Delsarte–Yudin bounds for 89 particles on the sphere S² with the inverse-cube repulsion 1/r³

N = 89 classical particles lie on the unit sphere in ℝ³, and r is the chord between two. The energy E sums 1/r³ over all 3916 pairs, and E₀ is its minimum.

Bounds are rounded outwards (lower ones down, upper ones up). Gaps come from the printed bounds, and shares of the gap are rounded so that they add up.

With t = x·y = 1 − r²/2, a pair has f(t) = 1/(2 − 2t)^(3/2). The zonal polynomials of S² are P₁ = t, P₂ = (3t² − 1)/2, P₃ = (5t³ − 3t)/2, P₄ = (35t⁴ − 30t² + 3)/8, P₅ = (63t⁵ − 70t³ + 15t)/8, P₆ = (231t⁶ − 315t⁴ + 105t² − 5)/16, … By the addition theorem, each structure factor S_k = 1 + (2/89) Σ_pairs P_k(t) is a sum of squares. For h = Σ c_k P_k,
E = 3960.5 c₀ − 44.5 h(1) + Σ_pairs (f − h) + 44.5 Σ_(k≥1) c_k S_k,
so E₀ ≥ 3960.5 c₀ − 44.5 h(1) if h ≤ f and c₁, c₂, … ≥ 0.

Where should h touch f? The uniform moments are ⟨t^j⟩ = 0, 1/3, 0, 1/5, 0, 1/7, 0, 1/9, 0, … If S₁ to S_m vanished, a particle's 88 partners would have Σ t^j = 89⟨t^j⟩ − 1 = −1, 86/3, −1, 84/5, −1, 82/7, −1, 80/9, −1, … up to j = m. Rule m, the Gauss or Radau quadrature for these sums, puts w partners at each root t of a polynomial. As f's derivatives are nonnegative, its Hermite interpolant there is an h ≤ f. Each has c_k ≥ 0, and proves E₀ ≥ 44.5 Σ w f. The last column is the rule's own 1 + Σ w P_(m+1)(t), which no real configuration can make negative. The table skips some m, and its entries are calculated from the unrounded t and w.
m | polynomial | t (w) | f(t) | lower bound | S_(m+1)
1 | 88t + 1 | −0.011 (88) | 0.3476 | 1361 | −43
2 | (t + 1)(261t − 83) | −1 (21.99), 0.318 (66.01) | 0.1250, 0.6277 | 1966 | −47
3 | 255t² + 6t − 83 | −0.582 (43.97), 0.559 (44.03) | 0.1776, 1.207 | 2711 | −33
4 | (t + 1)(415t² − 154t − 83) | −1 (9.77), −0.299 (45.05), 0.670 (33.18) | 0.1250, 0.2389, 1.863 | 3283 | −35
5 | 400t³ + 15t² − 234t − 3 | −0.778 (24.4), −0.013 (39.06), 0.753 (24.54) | 0.1492, 0.3469, 2.877 | 3906 | −27
7 | 2555t⁴ + 140t³ − 2130t² − 60t + 207 | −0.863 (15.26), −0.349 (28.61), 0.321 (28.63), 0.837 (15.51) | 0.1390, 0.2255, 0.6319, 5.360 | 4885 | −23
11 | 12243t⁶ + 1386t⁵ − 16065t⁴ − 1260t³ + 5145t² + 210t − 235 | −0.934 (7.46), −0.668 (15.72), −0.254 (20.4), 0.213 (20.42), 0.629 (15.86), 0.902 (8.14) | 0.1315, 0.1641, 0.2516, 0.5066, 1.562, 11.46 | 6104 | −16
15 | degree 8 | −0.963 (4.25), −0.808 (9.34), …, 0.457 (13.78), 0.731 (10.44), 0.918 (6.07) | 0.1286, 0.1454, …, 0.8825, 2.537, 15.09 | 6465.2 | −6.1
16 | degree 9 | −1 (0.98), −0.920 (5.87), …, 0.473 (13.07), 0.736 (10.09), 0.919 (5.99) | 0.1250, 0.1328, …, 0.9254, 2.609, 15.24 | 6475.0 | 1.1
At m = 17, the rule has a root outside (−1, 1). Rule 16 has S₁₈ = 20, S₁₉ = −1.4, S₂₀ = −6.1, S₂₁ = 0.33, S₂₂ = −0.37.

For an explicit h of degree 5, round the nodes to −0.8, −0.8, 0, 0, 0.8, 0.8 (doubled where h is tangent). Calculated unrounded and shown to 4 decimals, f's divided differences are
order 0: 0.1464, 0.1464, 0.3536, 0.3536, 3.9528, 3.9528
order 1: 0.122, 0.2589, 0.5303, 4.4991, 29.6464
order 2: 0.1712, 0.3392, 4.961, 31.434
order 3: 0.2101, 2.8886, 33.0913
order 4: 1.6741, 18.8767
order 5: 10.7517
h = 0.1464 + 0.122(t + 0.8) + 0.1712(t + 0.8)² + 0.2101(t + 0.8)²t + 1.6741(t + 0.8)²t² + 10.7517(t + 0.8)²t²(t − 0.8)
= 0.3536 + 0.5303t − 3.9261t² − 3.9925t³ + 10.2754t⁴ + 10.7517t⁵
= 1.0999 + 2.7427 P₁ + 3.2542 P₂ + 3.1815 P₃ + 2.3487 P₄ + 1.3653 P₅.
Here f − h = (t + 0.8)²t²(t − 0.8)² f⁽⁶⁾(ξ)/720 ≥ 0, h(1) = 13.9923 and E₀ ≥ 3733.

Rule 16 violates S₁₉ ≥ 0. Linear programs go further, with h ≤ f proved in interval arithmetic.
degree | k > 16 held at S_k ≈ 0 | nearest shells t (w) with w ≥ 0.01, uncertified | lower bound | next S_k ≤ −0.002 (k ≤ 42) | seconds
19 | 19 | 0.474 (13.05), 0.736 (10.09), 0.919 (5.99) | 6475.1 | S₂₀ = −7.5 | 0.1
20 | 19, 20 | 0.478 (12.83), 0.737 (10.02), 0.919 (5.98) | 6476.3 | S₂₁ = −6.3 | 0.1
21 | 19, 20, 21 | 0.482 (12.49), 0.738 (9.95), 0.919 (5.97) | 6477.4 | S₂₂ = −9.5 | 0.1
22 | 19, 20, 21, 22 | 0.495 (11.38), 0.74 (9.79), 0.919 (5.95) | 6479.2 | S₂₃ = −9.3 | 0.1
42 | 19, 20, 21, 22, 23, 24, 25, 26, 27, 28, 29, 32, 33, 34, 37, 38, 39, 40, 41, 42 | 0.692 (5.52), 0.767 (5.36), 0.92 (5.82) | 6489.1 | – | 0.4

The best of 1000 numerical descents has, numerically, the point group C2, 45 kinds of site and the Delaunay coordinations 5 (×12), 6 (×77), with t from −0.999 to 0.931. Its verified energy gives 6489.1 ≤ E₀ ≤ 6525.0. Relative to the upper bound, the gap is 79% at degree 1, 70% at 2, 58% at 3, 50% at 4, 40% at 5, 25% at 7, 6.5% at 11, 0.92% at 15, 0.77% at 16, 0.76% at 19, 0.75% at 20, 0.73% at 21, 0.70% at 22 and 0.55% at 42.

Of the remaining gap of 35.9, Σ (f − h) supplies 50.4% (all shares are uncertified, and from unrounded values). Here the trial's pairs are assigned to the relaxed optimum's nearest shell in t, for the first 7 of 19:
r | partners, relaxed | partners, trial | share of gap
0.401 | 5.82 | 5.87 | 47.2%
0.683 | 5.36 | 5.51 | 2.5%
0.784 | 5.52 | 5.64 | 0.5%
1.015 | 9.49 | 9.55 | 0.2%
1.134 | 4.96 | 5.21 | under 0.1%
1.282 | 4.06 | 3.6 | under 0.1%
1.328 | 8.03 | 7.89 | under 0.1%
The S_k supply 49.6%, with 23.8% from those that the next table leaves out. Forbidding P_k at degree 42 adds the last column to the relative gap. A 0 means zero within the solvers' tolerance.
k | c_k | relaxed S_k | trial S_k | share of gap | loss
1 | 6.41 | 0 | 9.7×10⁻⁹ | under 0.1% | 89%
2 | 8.73 | 0 | 0.00018 | 0.2% | 75%
13 | 0.988 | 0 | 0.040 | 4.9% | 3.0%
14 | 0.520 | 0 | 0.032 | 2.1% | 1.6%
15 | 0.222 | 0 | 0.097 | 2.7% | 0.65%
16 | 0.0616 | 0 | 1.0 | 7.9% | 0.055%
17 | 0 | 7.8 | 7.9 | 0% | 0
18 | 0 | 7.1 | 4.0 | 0% | 0
19 | 0.0297 | 0 | 0.45 | 1.7% | 0.074%
20 | 0.0654 | 0 | 0.77 | 6.3% | 0.12%

No slack term can exceed the gap, so a ground state has every r ≥ 0.22 (by interval bounds on the last f − h; the trial's least is 0.370) and S₁ ≤ 35.9/(44.5c₁) ≤ 0.13, or |Σx| ≤ 3.5.